Orientation of ²⁰⁵Tl¹²⁷I in 4 kV/cm

Treat ²⁰⁵Tl¹²⁷I as a rigid linear rotor with B = 0.7877 GHz. A static field of 4 kV/cm acts on its dipole of 4.69 D (B3LYP/def2-TZVPPD). The coupling is 0.5034 GHz per D·kV/cm. In units of B, rounded, with constants dropped and nuclear spin ignored,

H = J² − 12 cos θ,

where θ is the angle between axis and field. The angular momentum J has projection M = 1 on the field. Bound the lowest energy E in this sector, and its ⟨cos θ⟩. All claims are about this model, not about experiment.

Bounds, including derived ones and the tabulated min U and max U, are rounded outwards (lower ones down, upper ones up). Slacks come from the printed numbers.

Put c = cos θ and write the state's θ dependence as (1 − c²)^(1/2)f(c). Then H takes f to −(1 − c²)f″ + 4cf′ + (2 − 12c)f. Dropping the derivatives gives E ≥ −10.00, from c = 1. The field-free state f = 1 has ⟨c⟩ = 0 and ⟨c²⟩ = 0.2, so E ≤ 2.000.

For f = exp(∫W dc) the local energy is

U = 2 − 12c + 4cW − (1 − c²)(W′ + W²),

and Barta's inequalities put E between its least and greatest values on [−1, 1]. The least is concave in W, so finding a good polynomial W is a convex problem.

W = 1.9 gives U = −1.61 − 4.4c + 3.61c², with minimum −2.951 at c = 0.61.

W = 2.197 − 0.378c gives U ≈ −2.44881 − 1.55107c + 2.79393c² − 1.66093c³ + 0.14288c⁴, with minima −2.7265 at c = 0.45 and −2.7240 at c = 1.

W = 2.3006 − 0.6276c + 0.162c² gives U ≈ −2.66516 − 0.233887c + 1.015484c² − 1.712371c³ + 1.113032c⁴ − 0.203342c⁵ + 0.026244c⁶, with minima −2.68330 at c = 0.2 and −2.68324 at c = 0.77.

In the table, Ritz's upper bound uses a polynomial f of one degree more than W. Degree 25 gives E ≤ −2.67524384, which is 4.68 below the field-free state's energy. Slack is the distance from min U up to that bound, relative to 4.68. The moments are those of the dual optimum, an uncertified distribution on the lowest points of U.

degree of W | min U | slack | max U | Ritz | ⟨c⟩ | ⟨c²⟩ | time
0 | −2.96 | 6.1% | 6.4 | −1.72 | 0.604 | 0.365 | 30 ms
1 | −2.727 | 1.1% | 3.7 | −2.56 | 0.595 | 0.413 | 60 ms
2 | −2.6834 | 0.17% | 1.7 | −2.6694 | 0.594 | 0.420 | 80 ms
3 | −2.6776 | 0.050% | 0.5 | −2.67509 | 0.594 | 0.421 | 100 ms
5 | −2.67546 | 0.0046% | −1.1 | −2.67524383 | 0.594 | 0.422 | 200 ms
7 | −2.675271 | 0.00058% | −2.03 | −2.67524384 | 0.594 | 0.422 | 300 ms
10 | −2.6752454 | 3.3×10⁻⁵% | −2.53 | −2.67524384 | 0.594 | 0.422 | 500 ms

The state of degree 25 has ⟨c⟩ = 0.594 and ⟨c²⟩ = 0.422. Altogether −2.6752454 ≤ E ≤ −2.67524384, or about −2.107 GHz for ²⁰⁵Tl¹²⁷I. Barta's lower bound is closer than Ritz's upper one at degree 0 and 1. The constant W = 12/4 would make U flat, and the bound exact, if the cos²θ coupling were W² ≈ 9.00 in place of 0.

E is concave in the coupling x = 12 of cos θ, with slope −⟨cos θ⟩. Lower bounds on either side (each from its own W), with the Ritz bound at x (rounded up), therefore enclose the slope. W of degree 0 gives E ≥ −1.23 at x = 9 and E ≥ −4.83 at 15, so (−1.23 + 2.67)/3 ≤ ⟨cos θ⟩ ≤ (−2.67 + 4.83)/3, or 0.48 ≤ ⟨cos θ⟩ ≤ 0.72. W of degree 1 gives E ≥ −1.03 at x = 9 and E ≥ −4.58 at 15, so (−1.03 + 2.67)/3 ≤ ⟨cos θ⟩ ≤ (−2.67 + 4.58)/3, or 0.546 ≤ ⟨cos θ⟩ ≤ 0.637. W of degree 10 gives E ≥ −2.6693066 at x = 11.99 and E ≥ −2.6811858 at 12.01, so (−2.6693066 + 2.6752438)/0.01 ≤ ⟨cos θ⟩ ≤ (−2.6752438 + 2.6811858)/0.01, or 0.59372 ≤ ⟨cos θ⟩ ≤ 0.59420. The mean dipole of ²⁰⁵Tl¹²⁷I along the field is between 2.7845 and 2.7868 D.

Gaps and ratios use the printed bounds unless stated. Intermediate decimals and uncertified values are each rounded from full precision. The final lower bound is the table's at degree 10.